Weighted clusters for the spin-1/2 Heisenberg model in a field on a modulated checkerboard lattice, J = (1, 0.2, 0.5, 1), h = 1.5

Spins 1/2 sit on an infinite checkerboard lattice with a periodic pattern of couplings. Its 2D cell has four sites (A1 to A4), and A4(1,0) is A4 shifted by (1,0) cells. Each cell's twelve bonds form four classes of equivalent bonds:
class 1, J₁ = 1: A1–A4, A1–A4(1,0), A2–A3, A2–A3(1,0) (making chains)
class 2, J₂ = 0.2: A1–A3, A2–A4(1,−1) (making dimers)
class 3, J₃ = 0.5: A1–A3(1,1), A2–A4 (making dimers)
class 4, J₄ = 1: A1–A2, A1–A2(0,1), A3–A4, A3–A4(0,−1) (making chains)
At these couplings classes 1 and 4 are also equivalent to each other, but only symmetries that keep each class are used.
H = Σ J Sᵢ·Sⱼ − h Σ Sᶻᵢ counts each bond once, with h = 1.5 and ħ = 1. Bound the ground-state energy per site, e.

Bounds are rounded outwards (lower ones down, upper ones up). Unless stated otherwise, gaps and percentages come from the printed numbers.

Let c₁, c₂, c₃, c₄ be the means of ⟨S·S⟩ over each class and m that of ⟨Sᶻ⟩ over the sites. Then e = c₁ + 0.1 c₂ + 0.25 c₃ + c₄ − 1.5 m. Let each bond take the field (15/47)|J| from each end. One bond splits by its total Sᶻ, with levels −0.75, 0.25, −13/188, 107/188 in classes 1 and 4; −0.15, 0.05, −13/940, 107/940 in class 2; −0.375, 0.125, −13/376, 107/376 in class 3. Term by term, e ≥ −2 × 0.75 − (1/2) × 0.15 − (1/2) × 0.375 = −1.7625.

Any state bounds e from above. These repeat a unit along the given cell vectors, perhaps with commuting or disjoint gates on top, so that interval arithmetic can evaluate them on the infinite lattice.
optimized unit | repeated by | e ≤
four unentangled spins | (1,0) (0,1) | −0.5531
four spins with 12 commuting gates exp(−iθSᶻSᶻ), one a bond, in local axes | (1,0) (0,1) | −0.6655
one 16-site cluster | (2,1) (0,2) | −0.6580
one 16-site cluster joined by three 4-site gates | (2,0) (0,2) | −0.6890

For Anderson's cluster bound, spread one cell's total couplings, 4 for c₁, 0.4 for c₂, 1 for c₃, 4 for c₄ and −6 for m, over the matching terms in a cluster, to make an operator W. Averaged over its symmetry copies, ⟨W⟩ = 4e in the ground state, so e ≥ λ/4 for its lowest eigenvalue λ. The weights can be tuned, and other terms added with weights that cancel over equivalent places, since neither changes that average. These are six of 50 clusters tried with tuned weights, each the best trade-off of bound and simplicity in its size range, except V, picked as a weaker contrast:
I, A1 with five of its six neighbours: A1, A2, A4, A3, A2(0,1), A4(1,0)
II, a tetrahedron with four of its twelve neighbours: A1, A2, A3, A4, A2(−1,0), A4(1,0), A2(0,1), A4(0,−1)
III, a triangle with seven of its ten neighbours: A1, A2, A3, A4, A1(0,−1), A3(1,0), A4(0,−1), A4(1,0), A2(−1,0), A2(0,1)
IV, a tetrahedron with eight of its twelve neighbours: A1, A2, A3, A4, A1(−1,0), A3(1,0), A1(0,−1), A3(0,1), A2(−1,0), A4(1,0), A2(0,1), A4(0,−1)
V, a class-3 bond with its eight neighbours and two further sites: A1, A3(1,1), A2(0,1), A4(1,0), A2, A4(1,1), A4, A2(1,1), A3, A1(1,1), A1(−1,0), A3(2,1)
VI, a tetrahedron with ten of its twelve neighbours: A1, A2, A3, A4, A1(−1,0), A3(1,0), A1(0,−1), A3(0,1), A2(−1,0), A4(1,0), A2(0,1), A4(0,−1), A1(−1,−1), A3(1,1)

The table has certified lower bounds on e, with the number of free weights in brackets. The gap is from a row's best bound to the best trial state's energy, relative to that energy's magnitude, 0.6890.
cluster | sites | bonds by class | equal weights | tuned weights | added pair terms | added three-site terms | gap | seconds
I | 6 | 3+2+1+3 | −0.9748 | −0.7738 (10) | −0.7713 (20) | −0.7628 (32) | 11% | 0.3
II | 8 | 4+3+1+4 | −1.0292 | −0.7511 (6) | −0.7498 (12) | −0.7473 (16) | 8.5% | 0.9
III | 10 | 6+3+2+6 | −0.8694 | −0.7375 (22) | −0.7268 (78) | not run | 5.5% | 4
IV | 12 | 8+3+3+8 | −0.8045 | −0.7282 (13) | −0.7202 (47) | −0.7170 (179) | 4.1% | 51
V | 12 | 8+3+3+6 | −0.9080 | −0.7470 (12) | −0.7412 (34) | −0.7378 (82) | 7.1% | 39
VI | 14 | 10+3+5+10 | −0.7967 | −0.7240 (17) | −0.7177 (65) | not run | 4.2% | 58
On IV, tuned weights close 66% of the gap from −0.8045, added pair terms 6.9% and added three-site terms 2.8%. The 10 sites of III beat the 12 of V by 0.011.

Number the sites of IV from 1 to 12. Each row's terms share its weight evenly.
for | terms | equal weight | mean in a ground state of that W | tuned weight
c₁ | 1–4, 2–3 | 1 | −0.267 | 2.1
c₁ | 1–10, 3–9 | 1 | −0.343 | 0.995
c₁ | 2–6, 4–5 | 1 | −0.340 | 0.829
c₁ | 7–12, 8–11 | 1 | −0.497 | 0.076
c₂ | 1–3 | 2/15 | 0.150 | −0.023
c₂ | 9–12, 10–11 | 4/15 | 0.138 | 0.423
c₃ | 2–4 | 1/3 | 0.132 | 0.626
c₃ | 5–8, 6–7 | 2/3 | 0.112 | 0.374
c₄ | 1–2, 3–4 | 1 | −0.267 | 2.1
c₄ | 1–11, 3–12 | 1 | −0.343 | 0.995
c₄ | 2–7, 4–8 | 1 | −0.340 | 0.829
c₄ | 5–9, 6–10 | 1 | −0.497 | 0.076
m | 1, 3 | −1 | 0.069 | −2.427
m | 2, 4 | −1 | 0.071 | −2.324
m | 5, 6 | −1 | 0.091 | −0.292
m | 7, 8 | −1 | 0.091 | −0.291
m | 9, 10 | −1 | 0.088 | −0.333
m | 11, 12 | −1 | 0.088 | −0.333
Equal weights let c₄ be −0.497 on 5–9 but −0.267 on the equivalent 1–2. Tuning gives these two terms the weights 0.038 and 1.1, and both means become −0.301 in a mixture of the tuned W's lowest states. For total Sᶻ = −1, 0, 1, 2, 3, W's lowest levels are −2.7058, −2.8487, −2.9126, −2.9124, −2.8431, and no other sector goes below the least of them. With these rounded weights, interval Cholesky factorization proves W ≥ −2.9127, so e ≥ −0.7282.

That optimum still tells apart operators that the lattice makes equivalent. Added terms equalize the sets (a), (b) and (c) in turn, each the best of up to four tried, using three of the 34 further free weights.
set | added terms | mean just before its turn | weight
(a) | Sᶻ₁Sᶻ₃ | 0.047 | 0.3
(a) | Sᶻ₉Sᶻ₁₂, Sᶻ₁₀Sᶻ₁₁ | −0.002 | −0.3
(b) | SˣSˣ + SʸSʸ on 2–4 | 0.151 | −0.24
(b) | SˣSˣ + SʸSʸ on 5–8, 6–7 | 0.195 | 0.24
(c) | SˣSˣ + SʸSʸ on 2–8, 4–7 | −0.145 | 0.12
(c) | SˣSˣ + SʸSʸ on 7–10, 8–9 | −0.180 | −0.12
The 18 earlier weights are now 2.06, 1.04, 0.85, 0.05, −0.07, 0.47, 0.82, 0.18, 2.08, 1.02, 0.86, 0.04, −2.46, −2.34, −0.29, −0.28, −0.31, −0.32. With this rounding, W ≥ −2.8978, so e ≥ −0.7245, a gain of 0.0037. With unrounded weights, the three steps bring 51%, 36% and 13% of the gain. The table's −0.7202 comes from a separate certificate, with all 47 free weights tuned to seven decimals.

The best lower bound is the table's entry for IV with added three-site terms, whose certificate isn't printed. So −0.7170 ≤ e ≤ −0.6890, which is 0.1359 to 0.1639 below the unentangled state's −0.5531. Diagonalizing 16 sites with periods (2,0) (0,2) gives an uncertified −0.7074.
uncertified mean | optimum of cluster IV | best trial state | difference × coefficient in e
c₁ | −0.2932 | −0.2787 | 0.0145
c₂ | 0.2092 | 0.2038 | −0.0005
c₃ | 0.2050 | 0.2018 | −0.0008
c₄ | −0.2930 | −0.2787 | 0.0143
m | 0.1352 | 0.1349 | 0.0005
The last column adds up to 0.0280, which is cluster IV's gap.

Retuning cluster IV, without added terms, at other values of h gives these bounds, beside some of its uncertified means:
h | e ≥ | m
0 | −0.6421 | 0.00
0.5 | −0.6477 | 0.03
1 | −0.6773 | 0.09
2 | −0.8065 | 0.17
2.5 | −0.9118 | 0.25
3.5 | −1.2091 | 0.36
Used as a trial state at another h, the original ground state has energy e + (−m)(h − 1.5), which can't be below that row's bound. Since e ≤ −0.6890, h = 2.5 gives m ≤ (−0.9118 + 0.6890)/(−1) ≤ 0.223 and h = 0.5 gives m ≥ (−0.6477 + 0.6890)/1 ≥ 0.041.